Shooting with a truncated series for a Coulomb-plus-quartic potential in two dimensions

(a) A particle in two dimensions has H = −∇² + V with V = 2r⁴ − 6/r (ħ²/2m = 1). E₀ is its lowest energy. Enclose E₀ with a few terms of a Taylor series.
(b) E₀ is its lowest energy with angular momentum ℓ = 1. The rest is as in (a).

(a) The ground state has no node, so work among radial states. Here ∇²ψ = ψ″ + ψ′/r, with weight r.

Solve (H − E)Pφ = 0 by a series P = Σcₙrⁿ with c₀ = 1, and cut it off, leaving (H − E)Pφ = Rφ. If P > 0 and R ≥ 0, Barta's inequality gives E₀ ≥ E. If R ≤ 0 up to a first zero of P, then Pφ cut off there is a trial state, and E₀ ≤ E.

With E = −36 and φ = e^(−6r), n²cₙ = (12n − 12)cₙ₋₁ + 2cₙ₋₆. So c₁ = 0 and c₂ = 0/4 = 0. Stopping there,
  P = 1 > 0
  R = 2r⁴ ≥ 0
so E₀ ≥ −36.

With E = −359/10 and φ = e^(−5r), n²cₙ = (10n − 11)cₙ₋₁ + (109/10)cₙ₋₂ + 2cₙ₋₆. So c₁ = (−1) = −1, c₂ = (−9 + 109/10)/4 = 19/40 and c₃ = (361/40 − 109/10)/9 = −5/24. Stopping there,
  P(2) = 1 − 2 + 19/10 − 5/3 < 0
  −R = 5r⁷/12 − 19r⁶/20 + 2r⁵ − 2r⁴ + 109r³/48 + 1037r²/1200 = (5/12)r⁵(r − 57/50)² + (48/109)r³(r − 109/48)² + 221953r⁵/218000 + 1037r²/1200 ≥ 0 up to r = 2
so E₀ ≤ −359/10 = −35.9.

So −36.000 ≤ E₀ ≤ −35.900, a gap of 0.28% of the kinetic energy (36.0). Numerically (uncertified) E₀ ≈ −35.9885. On the same scale the lower bound misses it by 0.032%, and the upper by 0.25%.

(b) Writing ψ = re^(iθ)f(r) makes f a radial function in 4 dimensions, with ∇²f = f″ + 3f′/r and weight r³.

With E = −4 and φ = e^(−2r), n(n + 2)cₙ = (4n − 4)cₙ₋₁ + 2cₙ₋₆. So c₁ = 0/3 = 0 and c₂ = 0/8 = 0. Stopping there,
  P = 1 > 0
  R = 2r⁴ ≥ 0
so E₀ ≥ −4.

With E = −1 and φ = e^(−5r/2), n(n + 2)cₙ = (5n − 7/2)cₙ₋₁ − (21/4)cₙ₋₂ + 2cₙ₋₆. So c₁ = (3/2)/3 = 1/2, c₂ = (13/4 − 21/4)/8 = −1/4 and c₃ = (−23/8 − 21/8)/15 = −11/30. Stopping there,
  P(2) = 1 + 1 − 1 − 44/15 < 0
  −R = 11r⁷/15 + r⁶/2 − r⁵ − 2r⁴ − 77r³/40 + 379r²/80 = r²(r − 5/4)²(11r³/15 + 7r²/3 + 59r/16 + 247/96) + r²(r − 2/3)² + 101r³/1280 + 6287r²/23040 ≥ 0 up to r = 2
so E₀ ≤ −1.

So −4.00 ≤ E₀ ≤ −1.00, a gap of 40% of the kinetic energy (7.45). Numerically (uncertified) E₀ ≈ −2.247. On the same scale the lower bound misses it by 24%, and the upper by 17%.